Ground-state bootstrap of three capacitively coupled Josephson junctions

Superconducting islands 1, 2 and 3 and the ground, 0, are joined by the junctions 1–0, 1–2 and 1–3. A junction of the default area, 1, has capacitance C and Josephson energy 0.5, in units of e²/2C. A further capacitance 2C joins each of 1–0, 2–0 and 3–0. H = 4nᵀc⁻¹n + V, where c is the capacitance matrix in units of C, nⱼ = −i ∂/∂φⱼ counts Cooper pairs, with no cut-off, and
  V = −0.5 cos φ₁ − 0.5 cos(φ₁ − φ₃) − 0.5 cos(φ₁ − φ₂).
Bound the ground energy E₀ on both sides.

Bounds, including derived ones, are rounded outwards (lower ones down, upper ones up). Gaps and growth factors come from the printed numbers.

Here c = [5, −1, −1; −1, 3, 0; −1, 0, 3], so the charging energy is (36n₁² + 24n₁n₂ + 24n₁n₃ + 56n₂² + 8n₂n₃ + 56n₃²)/39. The ground state is invariant under (φ₁, φ₂, φ₃) → (−φ₁, −φ₂, −φ₃) and (φ₂, φ₃) → (φ₃, φ₂). For an angle θ, write i[H, θ] = 2κm with [θ, m] = i, and V′ = i[m, V]. The stationarity of m sin tθ is the recursion 2κt⟨m cos tθ m⟩ = ⟨V′ sin tθ⟩ − ½κt³⟨cos tθ⟩. For instance, at t = 1:
  θ = φ₁: κ = 12/13, m = (3n₁ + n₂ + n₃)/3, V′ = (3 sin φ₁ + 2 sin(φ₁ − φ₃) + 2 sin(φ₁ − φ₂))/6
    ⟨m cos θ m⟩ = (39 − 72⟨cos φ₁⟩ + 26⟨cos φ₂⟩ + 26⟨cos φ₃⟩ − 39⟨cos 2φ₁⟩ − 26⟨cos(2φ₁ − φ₃)⟩ − 26⟨cos(2φ₁ − φ₂)⟩)/288
  θ = φ₁ − φ₃: κ = 68/39, m = (6n₁ + 2n₂ − 11n₃)/17, V′ = (6 sin φ₁ + 17 sin(φ₁ − φ₃) + 4 sin(φ₁ − φ₂))/34
    ⟨m cos θ m⟩ = (663 + 234⟨cos φ₃⟩ − 2312⟨cos(φ₁ − φ₃)⟩ + 156⟨cos(φ₂ − φ₃)⟩ − 234⟨cos(2φ₁ − φ₃)⟩ − 663⟨cos(2φ₁ − 2φ₃)⟩ − 156⟨cos(2φ₁ − φ₂ − φ₃)⟩)/9248

For a real periodic F, H is the local energy ε = (H exp F)/exp F plus a positive form in the operators ∂ⱼ − ∂ⱼF. Take
  F = 0.3 cos φ₁ + 0.2 cos(φ₁ − φ₃) + 0.2 cos(φ₁ − φ₂)
  ∂₁F = −0.3 sin φ₁ − 0.2 sin(φ₁ − φ₃) − 0.2 sin(φ₁ − φ₂)
  ∂₂F = 0.2 sin(φ₁ − φ₂)
  ∂₃F = 0.2 sin(φ₁ − φ₃)
  ε = (−217 − 435 cos φ₁ − 72 cos φ₂ − 72 cos φ₃ + 81 cos 2φ₁ − 295 cos(φ₁ − φ₃) − 295 cos(φ₁ − φ₂) − 32 cos(φ₂ − φ₃) + 72 cos(2φ₁ − φ₃) + 72 cos(2φ₁ − φ₂) + 68 cos(2φ₁ − 2φ₃) + 32 cos(2φ₁ − φ₂ − φ₃) + 68 cos(2φ₁ − 2φ₂))/1950
A sum of squares proves ε ≥ −0.58, so E₀ ≥ −0.58. With more harmonics,
  F = 0.43 cos φ₁ + 0.05 cos φ₂ − 0.01 cos 2φ₁ + 0.24 cos(φ₁ − φ₃) + 0.22 cos(φ₁ − φ₂) − 0.01 cos(2φ₁ − φ₃) − 0.01 cos(2φ₁ − φ₂)
  ε = (−35123 − 18856 cos φ₁ + 2588 cos φ₂ − 12444 cos φ₃ + 9521 cos 2φ₁ + 1818 cos(φ₁ + φ₂) + 576 cos(φ₁ + φ₃) − 14610 cos(φ₁ − φ₃) − 22700 cos(φ₁ − φ₂) + 350 cos 2φ₂ − 4274 cos(φ₂ − φ₃) − 1548 cos 3φ₁ − 60 cos(2φ₁ + φ₂) + 4784 cos(2φ₁ − φ₃) + 3812 cos(2φ₁ − φ₂) + 920 cos(φ₁ + φ₂ − φ₃) + 480 cos(φ₁ − φ₂ + φ₃) − 480 cos(φ₁ − φ₂ − φ₃) + 2420 cos(φ₁ − 2φ₂) + 36 cos 4φ₁ − 1866 cos(3φ₁ − φ₃) − 1818 cos(3φ₁ − φ₂) − 50 cos(2φ₁ + φ₂ − φ₃) + 9792 cos(2φ₁ − 2φ₃) + 4274 cos(2φ₁ − φ₂ − φ₃) + 8148 cos(2φ₁ − 2φ₂) + 60 cos(4φ₁ − φ₃) + 60 cos(4φ₁ − φ₂) − 1104 cos(3φ₁ − 2φ₃) − 920 cos(3φ₁ − φ₂ − φ₃) − 1012 cos(3φ₁ − 2φ₂) + 38 cos(4φ₁ − 2φ₃) + 50 cos(4φ₁ − φ₂ − φ₃) + 38 cos(4φ₁ − 2φ₂))/195000
Now ε ≥ −0.48, so E₀ ≥ −0.48.

At level L, an operator O combines products of up to L of V's exponentials, and of up to L − 1 with one nⱼ. Every state has ⟨O†O⟩ ≥ 0, and the ground state is stationary and has ⟨O†[H, O]⟩ ≥ 0 too. The least and greatest ⟨H⟩ that they allow bound E₀, by exactly checked semidefinite duals. The gap is from the lower bound to the best trial energy, relative to the energy gained from V, −E₀ ≈ 0.266.

L | operators | lower, from ⟨O†O⟩ alone | lower | upper | gap | seconds
1 | 10 | −0.433 | −0.319 | none | 0.20 | 0.06
2 | 46 | −0.2737 | −0.2669 | 0.702 | 0.0041 | 0.4
3 | 138 | −0.26618 | −0.2658136 | 0.301 | 1.2×10⁻⁵ | 20

Trial states give E₀ ≤ −0.162 (a product state) and E₀ ≤ −0.2658105 (all |nⱼ| ≤ 9). The bootstrap's upper bound can't pass about 0.12, the ground energy with n shifted by (0.5, 0.5, 0.5), whose commutators are the same. With constraints left out at level 2:

restriction | lower | distance from the best trial energy grows by
no exponential multiplies an nⱼ | −0.2742 | ×7.7
only multiples of one term's angle | −0.2695 | ×3.4
⟨O†[H, O]⟩ ≥ 0 only at level 1, stationarity kept | −0.2727 | ×6.3
no product of two exponentials | −0.280 | ×13
no new operator uses φ₁ − φ₃ or φ₁ − φ₂ | −0.294 | ×26

The constraints bound other means too. The last two columns are uncertified.

mean of | certified at level 2, with ⟨H⟩ ≤ the trial energy | an optimum of ⟨O†O⟩ ≥ 0 at level 1 | product state
cos φ₁ | [0.445, 0.485] | 0.56 | 0.53
cos(φ₁ − φ₂) | [0.271, 0.293] | 0.42 | 0.095
n₁² | [0.172, 0.195] | 0.16 | 0.16
n₁n₂ | [−0.0388, −0.0335] | −0.035 | 0 within 10⁻⁴
n₃² | [0.0398, 0.0471] | 0.057 | 0.016

O = −sin φ₁ + 0.1 sin(φ₁ − φ₃) + 0.1 sin(φ₁ − φ₂) has zero mean, ⟨O[H, O]⟩ ≤ 0.49 and ⟨O²⟩ ≥ 0.449, so E₁ − E₀ ≤ 1.092 (diagonalization gives 0.918). Second-order perturbation theory gives −0.2788, which is provably too low.